Electrons at fillings 2/9, 4/11 and 4/7 of the lowest Landau level, near a weaker dielectric

Spin-polarized electrons on the infinite plane are confined to the lowest Landau level, with ν particles per flux quantum. Lengths are in magnetic lengths ℓ, and energies in e²/ℓ. A half-space with 0.25 times the host's permittivity begins at distance 1.5, which gives each unit charge an image 0.6. The pair potential is v(r) = 1/r + 0.6/√(r² + 9), with transform v̂(k) = 2π(1 + 0.6 exp(−3k))/k. We bound ε, the least interaction energy per particle less the uniform mean field, in this projected model.

Bounds are rounded outwards: lower ones and their terms down, and upper ones (the trial states' energies) up. Gaps and percentages come from the printed numbers.

The guiding centres Rⱼ have a structure factor s = ⟨|Σⱼ exp(ik·Rⱼ)|²⟩/N ≥ 0, averaged over angles and without the mean density's peak. Write x = k² and [f] = ∫s f exp(−x/2) dx. A particle has on average aₘ = 2ν − 2(−1)ᵐ + [Lₘ] ≥ 0 partners of relative angular momentum m, with Laguerre's Lₘ(x). The statistics make aₘ = 0 for even m. Pairs of holes can't be negative in number either, so aₘ ≥ 8 − 4/ν for odd m. With U = v̂/(4π), ε = ε₀ + [U]/2, where ε₀ = −½∫U exp(−x/2) dx = −0.71804, rounded down. Since s ≥ 0, any W ≤ U has [W] ≤ [U]. A certificate is a W whose moment the constraints bound from below. Interval arithmetic proves each inequality for all x > 0.

Those are the pair constraints. For three-fermion operators O, ⟨O†O + OO†⟩ ≥ 0 gives matrix conditions on the same unknowns. T2 is for a pair with odd m and a hole with angular momentum j about it, up to some m + j. Its diagonal is aₘ/4 + [ψ] ≥ 1, where ψ = 2(i!/(i + l)!) xˡ Lᵢ⁽ˡ⁾(x)² exp(−x/2), i = min(m, j) and l = |m − j|. T1 is for three particles, up to some total angular momentum, and starts with 3a₁ + a₃ ≥ 16 − 16/(3ν).

ν = 2/9.
W = 0.497L₀ + 0.107L₁ + 0.031L₂ + 0.009L₃ = 0.644 − 0.196x + 0.058x²/2 − 0.009x³/6 ≤ U

x | 0.5 | 1 | 1.9 | 4 | 7.7 | 10 | 15
U | 0.7580 | 0.5149 | 0.3662 | 0.2504 | 0.1802 | 0.1581 | 0.1291
W | 0.5531 | 0.4755 | 0.3660 | 0.2280 | 0.1694 | 0.0840 | −0.8335

So [W] = 0.824 − 1.288ν + 0.107a₁ + 0.009a₃, and ε ≥ −0.71804 + 0.26888 = −0.44916.

ν = 4/11. Use T2 for m = 1 and j = 2, with ψ = x(2 − x)² exp(−x/2). The optimum with pair constraints alone violates it, with a₁/4 + [ψ] = 0.971.
W = 0.4529L₀ + 0.0824L₁ + 0.0159L₂ + 0.002L₃ + 0.0104ψ = 0.5532 − 0.1202x + 0.0219x²/2 − 0.002x³/6 + 0.0104ψ ≤ U

x | 0.5 | 1 | 2.6 | 4 | 7 | 10.7 | 15
U | 0.7580 | 0.5149 | 0.3116 | 0.2504 | 0.1890 | 0.1529 | 0.1291
W | 0.5049 | 0.4499 | 0.3115 | 0.2488 | 0.1890 | 0.1524 | 0.1035

So [W] ≥ 0.37953 + 0.0738a₁ + 0.0104(a₁/4 + [ψ] − 1) + 0.002(3a₁ + a₃ − 4/3), and ε ≥ −0.71804 + 0.18976 = −0.52828.

ν = 4/7.
W = 0.45L₀ + 0.079L₁ + 0.02L₂ + 0.006L₃ = 0.555 − 0.137x + 0.038x²/2 − 0.006x³/6 ≤ U

x | 0.5 | 1 | 2 | 2.9 | 4 | 6.4 | 10 | 15
U | 0.7580 | 0.5149 | 0.3566 | 0.2947 | 0.2504 | 0.1977 | 0.1581 | 0.1291
W | 0.4911 | 0.4360 | 0.3490 | 0.2931 | 0.2470 | 0.1943 | 0.0850 | −0.6000

So [W] ≥ 0.23671 + 0.061(a₁ − 1) + 0.006(3a₁ + a₃ − 20/3), and ε ≥ −0.71804 + 0.11835 = −0.59969.

Upper bounds come from Hartree–Fock states. Uniform occupation gives νε₀, and each density wave adds its direct energy less its exchange.

State | ν = 2/9 | ν = 4/11 | ν = 4/7
uniform occupation | −0.1595 | −0.2611 | −0.4103
stripes | −0.3748 (period 5) | −0.4558 (period 4.3) | −0.5440 (period 4.2)
triangular Wigner crystal | −0.4198 | −0.4850 | −0.5597 (of holes)
triangular crystal of 2-particle bubbles | −0.3438 | −0.4547 | −0.5468 (of holes)

Optimized lower bounds follow, first from the pair constraints up to a given m, and last with one group of them left out.

Constraints | ν = 2/9 | ν = 4/11 | ν = 4/7 | Time
s ≥ 0 alone | −0.7181 | −0.7181 | −0.7181 | –
m ≤ 1 | −0.4744 | −0.5381 | −0.6033 | 0.04 s
m ≤ 3 | −0.4480 | −0.5308 | −0.6017 | 0.05 s
m ≤ 5 | −0.4428 | −0.5298 | −0.6002 | 0.06 s
m ≤ 7 | −0.4424 | −0.5298 | −0.6002 | 0.08 s
m ≤ 11 | −0.4421 | −0.5288 | −0.5998 | 0.09 s
m ≤ 15 | −0.4419 | −0.5287 | −0.5998 | 0.1 s
m ≤ 19 | −0.4418 | −0.5286 | −0.5998 | 0.2 s
pairs and T1 to 15 | −0.4418 | −0.5278 | −0.5978 | 0.2 s
pairs and T2 to 4 | −0.4418 | −0.5284 | −0.5996 | 0.2 s
pairs and T2 to 10 | −0.4411 | −0.5221 | −0.5892 | 0.4 s
pairs and T1 to 15 and T2 to 16 | −0.4388 | −0.5207 | −0.5881 | 2.1 s
m ≤ 19 without the statistics' zeros | −0.4420 | −0.5304 | −0.6010 | –
m ≤ 19 without aₘ ≥ 0 | −0.5169 | −0.5534 | −0.5998 | –
m ≤ 19 without hole pairs | – | – | −0.6072 | –

With gaps relative to the best trial state's gain over uniform occupation:
At ν = 2/9, −0.4388 ≤ ε ≤ −0.4198 (7.3%); T1 and T2 close 14% of the gap that pairs leave.
At ν = 4/11, −0.5207 ≤ ε ≤ −0.4850 (16%); T1 and T2 close 18% of the gap that pairs leave.
At ν = 4/7, −0.5881 ≤ ε ≤ −0.5597 (19%); T1 and T2 close 29% of the gap that pairs leave.

The first amplitudes at the relaxations' optima are uncertified, and 0 means under 0.0005.

m | 1 | 3 | 5 | 7
pseudopotential Vₘ | 0.594 | 0.401 | 0.326 | 0.282
ν = 2/9: aₘ with pair constraints | 0 | 0 | 0 | 3.39
with T1 and T2 | 0 | 0 | 1.18 | 0.83
in the best trial state | 0.03 | 0.31 | 1.03 | 1.64
ν = 4/11: aₘ with pair constraints | 0 | 1.10 | 4.73 | 0.67
with T1 and T2 | 0 | 2.16 | 2.15 | 1.01
in the best trial state | 0.41 | 1.70 | 2.13 | 1.38
ν = 4/7: aₘ with pair constraints | 1.00 | 3.17 | 3.74 | 1.00
with T1 and T2 | 1.18 | 3.28 | 2.38 | 1.68
in the best trial state | 1.56 | 2.66 | 2.56 | 1.95